Five protons in the 0j15/2 shell with a 1/r repulsion: bounds on the lowest I = 43/2 level

Five protons occupy one j = 15/2 orbit, a finite basis of 16 states. In MeV,
H = 2 n₀ + 1.77 n₂ + 1.61 n₄ + 1.5 n₆ + 1.43 n₈ + 1.39 n₁₀ + 1.39 n₁₂ + 1.46 n₁₄,
where n_J counts the pairs of angular momentum J = 0, 2, …, 14. The pair energies are the matrix elements of 1/r between oscillator orbitals, scaled and rounded. Bound E, the lowest of the three levels with total spin I = 43/2.

Bounds are rounded outwards (lower ones down, upper ones up), and the certificate's collected terms down. Gaps and percentages come from the printed numbers.

⟨H⟩ depends only on the mean n_J ≥ 0, so minimizing it under any conditions that every state obeys bounds E from below. There are 5·4/2 = 10 pairs, so E ≥ 10·1.39 = 13.9. Written as a sum over pairs, I² fixes X = 6 n₂ + 20 n₄ + 42 n₆ + 72 n₈ + 110 n₁₀ + 156 n₁₂ + 210 n₁₄ at I(I + 1) + 5·3·j(j + 1) = 1935/4 + 3825/4 = 1440. These sum rules still give 13.9000, at n₁₀ = 60/23 and n₁₂ = 170/23.

The square of the rank-k multipole operator (k = 2, …, 15) can't be negative. Recoupled into pairs, it is G_k = 5 + 2 Σ R_k(J) n_J ≥ 0, with R_k(J) = −16{15/2 15/2 J; 15/2 15/2 k} (a 6j symbol). With v particles unpaired (the seniority), the quasi-spin Casimir gives n₀ = (5 − v)(13 − v)/32. Only v = 5 occurs here, so n₀ = 0.

Of these 15 inequalities the minimum violates one. Each step imposes the violated one that raises the bound most. Bounds come from the unrounded minima.
1. G₂ = 5 + (3570 n₀ + 3074 n₂ + 2010 n₄ + 602 n₆ − 798 n₈ − 1710 n₁₀ − 1526 n₁₂ + 490 n₁₄)/1785 is −3.82 there. Imposing G₂ ≥ 0 gives E ≥ 14.1611, at n₈ ≈ 2.80, n₁₂ = 365/72 and n₁₄ ≈ 2.13.
2. G₈ = 5 + (965770 n₀ − 215878 n₂ − 150190 n₄ + 305762 n₆ − 313158 n₈ + 293930 n₁₀ − 359086 n₁₂ − 72670 n₁₄)/482885 is −0.906 there. Imposing G₈ ≥ 0 gives E ≥ 14.1615, at n₈ ≈ 2.55, n₁₀ ≈ 0.623, n₁₂ ≈ 4.55 and n₁₄ ≈ 2.28.
Now all 15 hold. For a certificate, subtract the conditions with rounded multipliers, collect terms, and give all 10 pairs the lowest coefficient:
H ≥ H − 0.0686 G₂ − 0.000376 G₈ + 0.000143 (X − 1440)
≥ −0.550800 + 1.862048 n₀ + 1.652888 n₂ + 1.535729 n₄ + 1.482632 n₆ + 1.471208 n₈ + 1.471218 n₁₀ + 1.471233 n₁₂ + 1.471255 n₁₄
≥ −0.550800 + 10·1.471208 ≥ 14.1612. The unrounded certificate, which isn't printed, proves the stronger 14.1615.
Leaving out one group at a time, the linear program falls to 13.9000 without the even-rank G_k, and can spare seniority or the odd-rank G_k.

Trial states in this sector bound E from above. One of greatest G₂, with n_J ≈ 0, 0.66, 0.22, 0.69, 0.94, 1.25, 2.10, 4.14, gives E ≤ 14.6009. The best I = 43/2 vector in 10 determinants (10 ms), with n_J ≈ 0, 0.01, 0.09, 0.55, 1.29, 2.32, 2.56, 3.18, gives E ≤ 14.2588. The best vector's excess of 0.0976 MeV over 14.1612 comes from the certificate's terms (multiplier times value in the unrounded state), led by 0.0686·1.20 for G₂ (84%), 0.011424·0.552 for n₆ (6%) and 0.064521·0.0931 for n₄ (6%).

For O of the form a†a†a† (T1) or a†a†a (T2), the three-body terms of O†O + OO† ≥ 0 cancel, which leaves 40 matrix conditions on the n_J, of size ≤ 8. Step 2 violates ten, above all T2 at rank 3/2. That one implies 147 n₀ + 12 n₂ + 3 n₄ + 145 n₆ − 10 n₈ + 86 n₁₀ − 53 n₁₂ + 13 n₁₄ ≥ 0, where step 2 has −183, and this cut alone gives 14.1622. With all 40, a minimum (uncertified) has n_J ≈ 0, 0.00, 0.00, 0.51, 1.34, 2.11, 3.30, 2.74.
conditions | E ≥ | gap | time
sum rules | 13.9000 | 99.6% | <1 ms
linear program | 14.1615 | 27% | 1 ms
+ T1 | 14.1615 | 27% | 20 ms
+ T2 | 14.2014 | 16% | 70 ms
Gaps to the upper bound are shares of the 0.3604 MeV of binding below 14.6192, the mean energy of all states. So 14.2014 ≤ E ≤ 14.2588 MeV, with the lower bound from the T2 row, whose own certificate isn't printed.

Nearby spins have these numbers of levels, two lower bounds and upper bound.
I | levels | linear program | + T1, T2 | E ≤
35/2 | 7 | 14.1843 | 14.2401 | 14.3271
37/2 | 5 | 14.1790 | 14.2306 | 14.2891
39/2 | 5 | 14.1734 | 14.2210 | 14.2533
41/2 | 3 | 14.1676 | 14.2112 | 14.3013
43/2 | 3 | 14.1615 | 14.2014 | 14.2588
45/2 | 2 | 14.1550 | 14.1916 | 14.2221
47/2 | 2 | 14.1483 | 14.1822 | 14.2493
49/2 | 1 | 14.1413 | 14.1741 | 14.2548
The ground state lies at or below 14.2221. Run on all 27 possible spins, listed or not, the linear program leaves 17/2 ≤ I ≤ 55/2 for it, the least bound among the rest being 14.2227 at I = 15/2. Adding T1 and T2 leaves 39/2 ≤ I ≤ 51/2, the least bound among the rest being 14.2306 at I = 37/2.